Sharing out the kinetic energy in H₅⁴⁺ as a piece of the simple cubic lattice

Nuclei 1–5, each of charge 1, are fixed at (0,0,1), (0,1,1), (1,1,0), (1,1,1) and (2,1,1), in units of 2. An electron in ℝ³, at distances r₁, …, r₅ from them, has H = −½Δ − 1/r₁ − … − 1/r₅ in atomic units. How well do fragments of fewer than 5 nuclei bound its ground energy E from below?

Bounds are rounded outwards (lower ones down, upper ones up). Gaps, and the percentages of them closed, come from the printed bounds.

The point group is C₁, and no two sites are equivalent. The distances are
site | to 1 | to 2 | to 3 | to 4 | to 5
1 | 0 | 2 | 3.46 | 2.83 | 4.47
2 | 2 | 0 | 2.83 | 2 | 4
3 | 3.46 | 2.83 | 0 | 2 | 2.83
4 | 2.83 | 2 | 2 | 0 | 2
5 | 4.47 | 4 | 2.83 | 2 | 0

If H is an average of Hamiltonians with charges on fewer sites, E is at least the average of their ground energies, since H's ground state is a trial state for each of these fragments. Single atoms do best with charge 5 each and the weights 1/5, 1/5, 1/5, 1/5 and 1/5, which gives E ≥ −12.5. For more sites, a search with linear programs picks weights, and charges in steps of 0.5. Beyond pairs it skips some sets of sites, favouring the most spread out. Pairs are certified in spheroidal coordinates, larger fragments by Birman–Schwinger.

With nearest-neighbour pairs:
−½Δ − 3/r₁ − 3/r₂ (sites 2 apart) ≥ −6.108, weight 1/3
−½Δ − 3/r₃ − 1.5/r₄ (sites 2 apart) ≥ −5.255, weight 1/3
−½Δ − 1.5/r₄ − 3/r₅ (sites 2 apart) ≥ −5.255, weight 1/3
The charges add up: (1/3)(3) = 1 on {1}; (1/3)(3) = 1 on {2}; (1/3)(3) = 1 on {3}; (1/3)(1.5) + (1/3)(1.5) = 1 on {4}; (1/3)(3) = 1 on {5}. So E ≥ −(1/3)(6.108) − (1/3)(5.255) − (1/3)(5.255) ≥ −5.540.

With all pairs:
−½Δ − 2.5/r₁ − 2.5/r₄ (sites 2.83 apart) ≥ −4.042, weight 2/5
−½Δ − 2.5/r₂ − 2.5/r₃ (sites 2.83 apart) ≥ −4.042, weight 1/5
−½Δ − 2.5/r₂ − 2.5/r₅ (sites 4 apart) ≥ −3.754, weight 1/5
−½Δ − 2.5/r₃ − 2.5/r₅ (sites 2.83 apart) ≥ −4.042, weight 1/5
The charges add up: (2/5)(2.5) = 1 on {1}; (1/5)(2.5) + (1/5)(2.5) = 1 on {2}; (1/5)(2.5) + (1/5)(2.5) = 1 on {3}; (2/5)(2.5) = 1 on {4}; (1/5)(2.5) + (1/5)(2.5) = 1 on {5}. So E ≥ −(2/5)(4.042) − (1/5)(4.042) − (1/5)(3.754) − (1/5)(4.042) ≥ −3.985.

With triples:
−½Δ − 1.5/r₁ − 1.5/r₂ − 1.5/r₅ (sites 2, 4.47, 4 apart) ≥ −2.420, weight 1/5
−½Δ − 1.5/r₁ − 1.5/r₃ − 1.5/r₄ (sites 3.46, 2.83, 2 apart) ≥ −2.564, weight 1/5
−½Δ − 2/r₁ − 2/r₃ − 2/r₄ ≥ −3.868, weight 1/5
−½Δ − 1.5/r₂ − 1.5/r₃ − 1.5/r₅ (sites 2.83, 4, 2.83 apart) ≥ −2.268, weight 1/5
−½Δ − 2/r₂ − 1.5/r₄ − 2/r₅ (sites 2, 4, 2 apart) ≥ −3.416, weight 1/5
The charges add up: (1/5)(1.5) + (1/5)(1.5) + (1/5)(2) = 1 on {1}; (1/5)(1.5) + (1/5)(1.5) + (1/5)(2) = 1 on {2}; (1/5)(1.5) + (1/5)(2) + (1/5)(1.5) = 1 on {3}; (1/5)(1.5) + (1/5)(2) + (1/5)(1.5) = 1 on {4}; (1/5)(1.5) + (1/5)(1.5) + (1/5)(2) = 1 on {5}. So E ≥ −(1/5)(2.420) − (1/5)(2.564) − (1/5)(3.868) − (1/5)(2.268) − (1/5)(3.416) ≥ −2.908.

With quadruples:
−½Δ − 1.5/r₁ − 1.5/r₂ − 1.5/r₃ − 1.5/r₅ (sites 2, 3.46, 4.47, 2.83, 4, 2.83 apart) ≥ −2.961, weight 1/9
−½Δ − 1.5/r₁ − 1.5/r₂ − 1.5/r₄ − 1.5/r₅ (sites 2, 2.83, 4.47, 2, 4, 2 apart) ≥ −3.303, weight 2/9
−½Δ − 1.5/r₁ − 1/r₃ − 1/r₄ − 1/r₅ (sites 3.46, 2.83, 4.47, 2, 2.83, 2 apart) ≥ −2.137, weight 1/3
−½Δ − 1.5/r₂ − 1.5/r₃ − 1/r₄ − 0.5/r₅ (sites 2.83, 2, 4, 2, 2.83, 2 apart) ≥ −2.532, weight 1/3
The charges add up: (1/9)(1.5) + (2/9)(1.5) + (1/3)(1.5) = 1 on {1}; (1/9)(1.5) + (2/9)(1.5) + (1/3)(1.5) = 1 on {2}; (1/9)(1.5) + (1/3)(1) + (1/3)(1.5) = 1 on {3}; (2/9)(1.5) + (1/3)(1) + (1/3)(1) = 1 on {4}; (1/9)(1.5) + (2/9)(1.5) + (1/3)(1) + (1/3)(0.5) = 1 on {5}. So E ≥ −(1/9)(2.961) − (2/9)(3.303) − (1/3)(2.137) − (1/3)(2.532) ≥ −2.620.

All 5 nuclei together, with 8 Sturmian shells each, give −2.425 ≤ E ≤ −2.409 in 2.0 s. Gaps are measured from −2.409.
fragments | site sets tried | lower | gap/(−E) | previous gap closed | added time
atoms | 5 | −12.5 | 419% | – | –
nearest-neighbour pairs | 4 | −5.540 | 130% | 69% | 0.3 s
all pairs | 10 | −3.985 | 65% | 50% | 0.3 s
triples | 7 | −2.908 | 21% | 68% | 19 s
quadruples | 4 | −2.620 | 8.8% | 58% | 28 s

By weight, the chosen pairs are 3.06 apart, against 2.84 over all 10 pairs. Searching again without one pair takes −3.985 to −4.071 for {1,4}, −4.068 for {2,5}, −3.987 for {2,3} and −3.987 for {3,5}. The pair bound lets each fragment choose its own state, with these uncertified moments:
state | ⟨−½Δ⟩ | ⟨1/r⟩ at 1 | ⟨1/r⟩ at 2 | ⟨1/r⟩ at 3 | ⟨1/r⟩ at 4 | ⟨1/r⟩ at 5
{1,4}, charges 2.5, 2.5 | 2.98 | 1.40 | – | – | 1.40 | –
{2,3}, charges 2.5, 2.5 | 2.98 | – | 1.40 | 1.40 | – | –
{2,5}, charges 2.5, 2.5 | 3.10 | – | 1.37 | – | – | 1.37
{3,5}, charges 2.5, 2.5 | 2.98 | – | – | 1.40 | – | 1.40
all 5 | 0.63 | 0.428 | 0.636 | 0.580 | 0.962 | 0.439
On average they pay 3.00 of kinetic energy for 6.99 of attraction, where the real state pays 0.63 for 3.0.

The nuclei repel by at least 3.822, so the −3.985 from all pairs, unlike the atoms' bound, puts this geometry above −0.5, the energy of hydrogen and 4 distant bare nuclei.